A ground-state bootstrap for a spin-½ chain with XXZ, ZXX, XZ, ZX and X terms

Each site n ∈ ℤ has a spin ½, with Pauli matrices Xₙ, Yₙ, Zₙ, and

H = Σₙ [−XₙXₙ₊₁Zₙ₊₂ − ZₙXₙ₊₁Xₙ₊₂ − XₙZₙ₊₁ − ZₙXₙ₊₁ − Xₙ].

Without a trial state, bound ⟨Xₙ⟩ and the energy per site, e, in every translation-invariant ground state.

Bounds are rounded outwards (lower ones down, upper ones up). Widths and percentages come from the printed bounds.

A ground state is stationary and no local operator A can lower its energy, so ⟨[H, A]⟩ = 0 and ⟨A†[H, A]⟩ ≥ 0. Here

[H, Xₙ] = 2i(−Xₙ₋₁Yₙ − YₙXₙ₊₁ − Xₙ₋₂Xₙ₋₁Yₙ − YₙXₙ₊₁Xₙ₊₂),
[H, Yₙ] = 2i(−Zₙ + Xₙ₋₁Xₙ − Zₙ₋₁Zₙ + XₙXₙ₊₁ − ZₙZₙ₊₁ + Xₙ₋₂Xₙ₋₁Xₙ − Zₙ₋₂Xₙ₋₁Zₙ − Xₙ₋₁ZₙZₙ₊₁ − Zₙ₋₁ZₙXₙ₊₁ + XₙXₙ₊₁Xₙ₊₂ − ZₙXₙ₊₁Zₙ₊₂),
[H, Zₙ] = 2i(Yₙ + Zₙ₋₁Yₙ + YₙZₙ₊₁ + Zₙ₋₂Xₙ₋₁Yₙ + Xₙ₋₁YₙZₙ₊₁ + Zₙ₋₁YₙXₙ₊₁ + YₙXₙ₊₁Zₙ₊₂).

A semidefinite program over locally translation-invariant density matrices on four spins gives only ⟨Xₙ⟩ ≥ −1. Each line adds one equation, or the real part of one inequality, rescaled and with its strings translated to the origin. It was picked for its gain and brevity, from up to 12 violated ones tried at that step. Its value at the previous optimum and the program's new bound follow. Any last steps that gained almost nothing are left out.
- A = Y₁Z₂ + iZ₁Z₂: ⟨4X₁ − 4Z₁ − 2X₁X₂ + 5X₁Z₂ + Z₁X₂ − 2X₁Z₃ + 3X₁X₂Z₃ + 3Z₁X₂X₃ − 2X₁X₂X₃Z₄⟩ ≥ 2 (was −6.00), and now ⟨Xₙ⟩ ≥ −0.565.
- A = Y₁: ⟨Z₁ − 2X₁X₂ + 2Z₁Z₂ − 2X₁X₂X₃ + X₁Z₂Z₃ + 2Z₁X₂Z₃ + Z₁Z₂X₃⟩ = 0 (was −1.49), and still ⟨Xₙ⟩ ≥ −0.565.
- A = Y₁Z₂ + Z₁Y₂: ⟨4X₁ + 2X₁Z₂ + 2Z₁X₂ + X₁Z₃ + Z₁X₃ + 2X₁X₂Z₃ + 2Z₁X₂X₃ + Z₁X₂X₄ + X₁X₃Z₄⟩ ≥ 0 (was −1.17), and now ⟨Xₙ⟩ ≥ −0.484.

Starting afresh from ⟨Xₙ⟩ ≤ 1:
- A = Y₁: ⟨Z₁ − 2X₁X₂ + 2Z₁Z₂ − 2X₁X₂X₃ + X₁Z₂Z₃ + 2Z₁X₂Z₃ + Z₁Z₂X₃⟩ = 0 (was −4.00), and now ⟨Xₙ⟩ ≤ 0.813.
- A = Y₁Z₂: ⟨Z₁ + X₁Z₂ − Y₁Y₂ + Z₁Z₂ − X₁X₂Z₃ − Y₁Y₂Z₃ + Z₁Z₂Z₃ − X₁X₂X₃Z₄ − Y₁Y₂X₃Z₄ + Z₁X₂Z₃Z₄⟩ = 0 (was 0.96), and now ⟨Xₙ⟩ ≤ 0.787.

Starting afresh from e ≤ 1.699:
- A = Y₁ + 2iZ₁Z₂: ⟨5X₁ − 4Z₁ + 10X₁Z₂ − 4Y₁Y₂ + 10Z₁X₂ − 4Z₁Z₃ + 11X₁X₂Z₃ − 4Y₁Y₂X₃ + 11Z₁X₂X₃ − 4Z₁X₂Z₄⟩ ≥ 4 (was −21.21), and now e ≤ 0.449.
- A = Y₁Z₂ + 2iZ₁Z₂: ⟨10X₁ − 8Z₁ − 4X₁X₂ + 11X₁Z₂ + 5Z₁X₂ − 4X₁Z₃ + 7X₁X₂Z₃ + 9Z₁X₂X₃ − 4X₁X₂X₃Z₄⟩ ≥ 4 (was −5.67), and now e ≤ 0.183.
- A = X₁ + 2iY₁X₂: ⟨5X₁Z₂ + 13Z₁X₂ − 4X₁X₃ + 9X₁X₂Z₃ + 17Z₁X₂X₃ − 4X₁X₂X₄⟩ ≥ 4 (was −4.02), and now e ≤ 0.111.

The state may be averaged over complex conjugation and over the Pauli strings that commute with H, which settles many equations. With the remaining ones that fit the window (for single strings A within it), and the inequalities of all A on k adjacent spins, the bounds are as follows. Widths are those of e, relative to the estimate |e| ≈ 2.75712 from the trial state below.

spins | k | equations | ⟨Xₙ⟩ | e | width / |e| | time
3 | 1 | 1 | −0.847 to 0.815 | −3.228 to 0.686 | 142% | 0.07 s
4 | 2 | 5 | −0.344 to 0.785 | −2.784 to −0.550 | 81% | 0.2 s
5 | 3 | 22 | 0.535 to 0.767 | −2.768 to −2.326 | 16% | 2 s
6 | 3 | 94 | 0.693 to 0.763 | −2.768 to −2.618 | 5.4% | 30 s

A matrix-product state of bond dimension 32 has ⟨Xₙ⟩ = 0.7598 and proves e ≤ −2.75712. On five spins:

conditions | ⟨Xₙ⟩
equations only | −1 to 0.770
equations, k = 1 | −0.691 to 0.770
equations, k = 2 | −0.247 to 0.770
equations, k = 3 | 0.535 to 0.767
e ≤ −2.75712 only | 0.713 to 0.789
equations, k = 3, e ≤ −2.75712 | 0.738 to 0.765

The interval from commutators, of width 0.232, is 3.1 times wider than the one from the trial energy, of width 0.076. On five spins positivity alone gives e ≥ −2.768, and commutators add nothing to these digits. Without a trial state, the best bounds are 0.693 ≤ ⟨Xₙ⟩ ≤ 0.763 and −2.768 ≤ e ≤ −2.618. They come from the first table's row for six spins. The programs' certificates are not printed.